Bazley against Temple for masses 3/2, 1 and ∞ and charges −1, −1 and 10

In the 3D continuum (ħ = 1), three particles with masses 3/2, 1 and ∞ and charges −1, −1 and 10 have
H = p₁²/3 + p₂²/2 + 1/r₁₂ − 10/r₁₃ − 10/r₂₃.
E is the bottom of the spectrum, with particle 3 fixed.

Final and intermediate bounds are rounded outwards (lower ones down, upper ones up). Gaps come from the printed bounds.

1. Bazley's projection. Without 1/r₁₂ the ground state is exp(−15r₁₃ − 10r₂₃), at −75 − 50 = −125, and the next level is 75/2 higher. That alone gives E ≥ −125. The bare ground state has ⟨r₁₂⟩ = 3/30 + 3/20 − (3·15² + 7·15·10 + 3·10²)/(2·25³) = 0.1852, so by Cauchy–Schwarz 1/r₁₂ is at least 1/0.1852 times its projector. That lifts this one state and leaves the next level where it is.
E ≥ −125 + min(1/0.1852, 75/2) = −55375/463 ≥ −119.601. It also shows that H's second level is at least −87.5.

2. Unscreened exponents. For ψ = exp(−15r₁₃ − 10r₂₃),
Hψ/ψ = −125 + 1/r₁₂.
1/r₁₃ has mean and standard deviation 15, and 1/r₂₃ has 10, independently. Particle 2's cloud has the potential 1/r − (10 + 1/r)e^(−20r), and ⟨1/r₁₂²⟩ = ∫k dk/((1 + k²/900)(1 + k²/400))².
⟨1/r₁₂⟩ = 15·10·(15² + 3·15·10 + 10²)/25³ = 7.44
⟨1/r₁₂²⟩ = 2·150²·325/125² − 8·150⁴·ln(15/10)/125³ ≈ 95.2276, so Var(1/r₁₂) ≈ 39.874
⟨1/(r₁₂r₁₃)⟩ = 15²·10·35/25² = 126, so their covariance is about 14.4
⟨1/(r₁₂r₂₃)⟩ = 10²·15·40/25² = 96, so their covariance is about 21.6
H's mean is −125 + 7.44, or −117.56, so E ≤ −117.56. Its variance, about 39.874, is at most 39.88.
Temple's inequality, mean − variance/(second level − mean), gives E ≥ −117.56 − 39.88/(117.56 − 87.5) ≥ −118.887.

3. Screened exponents. For ψ = exp(−14.7r₁₃ − 9.5r₂₃),
Hψ/ψ = −117.155 − 0.2/r₁₃ − 0.5/r₂₃ + 1/r₁₂.
1/r₁₃ has mean and standard deviation 14.7, and 1/r₂₃ has 9.5, independently.
⟨1/r₁₂⟩ = 14.7·9.5·(14.7² + 3·14.7·9.5 + 9.5²)/24.2³ ≈ 7.1467161
⟨1/r₁₂²⟩ = 2·139.65²·306.34/125.84² − 8·139.65⁴·ln(14.7/9.5)/125.84³ ≈ 87.975897, so Var(1/r₁₂) ≈ 36.900
⟨1/(r₁₂r₁₃)⟩ = 14.7²·9.5·33.7/24.2² ≈ 118.12925, so their covariance is about 13.073
⟨1/(r₁₂r₂₃)⟩ = 9.5²·14.7·38.9/24.2² ≈ 88.121811, so their covariance is about 20.228
H's mean is −117.155 − 0.2·14.7 − 0.5·9.5 + 7.1467161, between −117.699 and −117.698, so E ≤ −117.698. Its variance, about (0.2·14.7)² + (0.5·9.5)² + 36.900 − 0.4·13.073 − 20.228, is at most 42.65.
Temple's inequality gives E ≥ −117.699 − 42.65/(117.698 − 87.5) ≥ −119.112.

4. Retuned exponents, aimed at Temple's bound. For ψ = exp(−14.9r₁₃ − 9.8r₂₃),
Hψ/ψ = −36607/300 − 1/(15r₁₃) − 0.2/r₂₃ + 1/r₁₂.
1/r₁₃ has mean and standard deviation 14.9, and 1/r₂₃ has 9.8, independently.
⟨1/r₁₂⟩ = 14.9·9.8·(14.9² + 3·14.9·9.8 + 9.8²)/24.7³ ≈ 7.326667
⟨1/r₁₂²⟩ = 2·146.02²·318.05/125.97² − 8·146.02⁴·ln(14.9/9.8)/125.97³ ≈ 92.39692, so Var(1/r₁₂) ≈ 38.717
⟨1/(r₁₂r₁₃)⟩ = 14.9²·9.8·34.5/24.7² ≈ 123.0336, so their covariance is about 13.866
⟨1/(r₁₂r₂₃)⟩ = 9.8²·14.9·39.6/24.7² ≈ 92.88374, so their covariance is about 21.082
H's mean is −36607/300 − (1/15)·14.9 − 0.2·9.8 + 7.326667, between −117.650 and −117.649, so E ≤ −117.649. Its variance, about ((1/15)·14.9)² + (0.2·9.8)² + 38.717 − (2/15)·13.866 − 0.4·21.082, is at most 33.27.
Temple's inequality gives E ≥ −117.650 − 33.27/(117.649 − 87.5) ≥ −118.754.

Result: −118.754 ≤ E ≤ −117.698. Relative to the trial state's total binding, 117.698, the gaps are 6.2% (no repulsion), 1.6% (Bazley), 1.0% (Temple, unscreened exponents), 1.2% (Temple, screened exponents) and 0.90% (Temple, retuned exponents). A large basis gives −117.762 (uncertified), 0.992 above the lower bound and 0.064 below the upper. By Eckart's inequality, the ground state's weight in exp(−14.7r₁₃ − 9.5r₂₃) is at least (117.698 − 87.5)/(118.754 − 87.5) ≥ 0.966.

Second case. Three particles with masses 3/2, 1 and ∞ and charges −1/2, −1 and 10 have
H = p₁²/3 + p₂²/2 + 1/(2r₁₂) − 5/r₁₃ − 10/r₂₃.

1. Bazley's projection. Without 1/(2r₁₂) the ground state is exp(−15r₁₃/2 − 10r₂₃), at −75/4 − 50 = −275/4, and the next level is 225/16 higher. That alone gives E ≥ −68.75. The bare ground state has ⟨r₁₂⟩ = 3/15 + 3/20 − (3·(15/2)² + 7·(15/2)·10 + 3·10²)/(2·(35/2)³) ≤ 0.2573, so by Cauchy–Schwarz 1/(2r₁₂) is at least (1/2)/0.2573 times its projector.
E ≥ −275/4 + min((1/2)/0.2573, 225/16) ≥ −66.807. It also shows that H's second level is at least −54.688.

2. Unscreened exponents. For ψ = exp(−7.5r₁₃ − 10r₂₃),
Hψ/ψ = −68.75 + 1/(2r₁₂).
1/r₁₃ has mean and standard deviation 7.5, and 1/r₂₃ has 10, independently. Particle 2's cloud has the potential 1/r − (10 + 1/r)e^(−20r), and ⟨1/r₁₂²⟩ = ∫k dk/((1 + k²/225)(1 + k²/400))².
⟨1/r₁₂⟩ = 7.5·10·(7.5² + 3·7.5·10 + 10²)/17.5³ ≈ 5.33528
⟨1/r₁₂²⟩ = 2·75²·156.25/43.75² − 8·75⁴·ln(10/7.5)/43.75³ ≈ 48.7791, so Var(1/r₁₂) ≈ 20.314
⟨1/(r₁₂r₁₃)⟩ = 7.5²·10·27.5/17.5² ≈ 50.5102, so their covariance is about 10.496
⟨1/(r₁₂r₂₃)⟩ = 10²·7.5·25/17.5² ≈ 61.2245, so their covariance is about 7.8717
H's mean is −68.75 + (1/2)·5.33528, between −66.083 and −66.082, so E ≤ −66.082. Its variance, about (1/4)·20.314, is at most 5.079.
Temple's inequality, mean − variance/(second level − mean), gives E ≥ −66.083 − 5.079/(66.082 − 54.688) ≥ −66.529.

3. Screened exponents. For ψ = exp(−7.2r₁₃ − 9.9r₂₃),
Hψ/ψ = −66.285 − 0.2/r₁₃ − 0.1/r₂₃ + 1/(2r₁₂).
1/r₁₃ has mean and standard deviation 7.2, and 1/r₂₃ has 9.9, independently.
⟨1/r₁₂⟩ = 7.2·9.9·(7.2² + 3·7.2·9.9 + 9.9²)/17.1³ ≈ 5.18455
⟨1/r₁₂²⟩ = 2·71.28²·149.85/46.17² − 8·71.28⁴·ln(9.9/7.2)/46.17³ ≈ 46.1034, so Var(1/r₁₂) ≈ 19.224
⟨1/(r₁₂r₁₃)⟩ = 7.2²·9.9·27/17.1² ≈ 47.3884, so their covariance is about 10.060
⟨1/(r₁₂r₂₃)⟩ = 9.9²·7.2·24.3/17.1² ≈ 58.6431, so their covariance is about 7.3161
H's mean is −66.285 − 0.2·7.2 − 0.1·9.9 + (1/2)·5.18455, between −66.123 and −66.122, so E ≤ −66.122. Its variance, about (0.2·7.2)² + (0.1·9.9)² + (1/4)·19.224 − 0.2·10.060 − 0.1·7.3161, is at most 5.117.
Temple's inequality gives E ≥ −66.123 − 5.117/(66.122 − 54.688) ≥ −66.571.

4. Retuned exponents, aimed at Temple's bound. For ψ = exp(−7.4r₁₃ − 9.96r₂₃),
Hψ/ψ = −254453/3750 − 1/(15r₁₃) − 0.04/r₂₃ + 1/(2r₁₂).
1/r₁₃ has mean and standard deviation 7.4, and 1/r₂₃ has 9.96, independently.
⟨1/r₁₂⟩ = 7.4·9.96·(7.4² + 3·7.4·9.96 + 9.96²)/17.36³ ≈ 5.28395
⟨1/r₁₂²⟩ = 2·73.704²·153.9616/44.4416² − 8·73.704⁴·ln(9.96/7.4)/44.4416³ ≈ 47.8578, so Var(1/r₁₂) ≈ 19.938
⟨1/(r₁₂r₁₃)⟩ = 7.4²·9.96·27.32/17.36² ≈ 49.4429, so their covariance is about 10.342
⟨1/(r₁₂r₂₃)⟩ = 9.96²·7.4·24.76/17.36² ≈ 60.3117, so their covariance is about 7.6836
H's mean is −254453/3750 − (1/15)·7.4 − 0.04·9.96 + (1/2)·5.28395, between −66.104 and −66.103, so E ≤ −66.103. Its variance, about ((1/15)·7.4)² + (0.04·9.96)² + (1/4)·19.938 − (1/15)·10.342 − 0.04·7.6836, is at most 4.390.
Temple's inequality gives E ≥ −66.104 − 4.390/(66.103 − 54.688) ≥ −66.489.

Result: −66.489 ≤ E ≤ −66.122. Relative to the trial state's total binding, 66.122, the gaps are 4.0% (no repulsion), 1.0% (Bazley), 0.62% (Temple, unscreened exponents), 0.68% (Temple, screened exponents) and 0.56% (Temple, retuned exponents). A large basis gives −66.140 (uncertified). By Eckart's inequality, the ground state's weight in exp(−7.2r₁₃ − 9.9r₂₃) is at least (66.122 − 54.688)/(66.489 − 54.688) ≥ 0.968.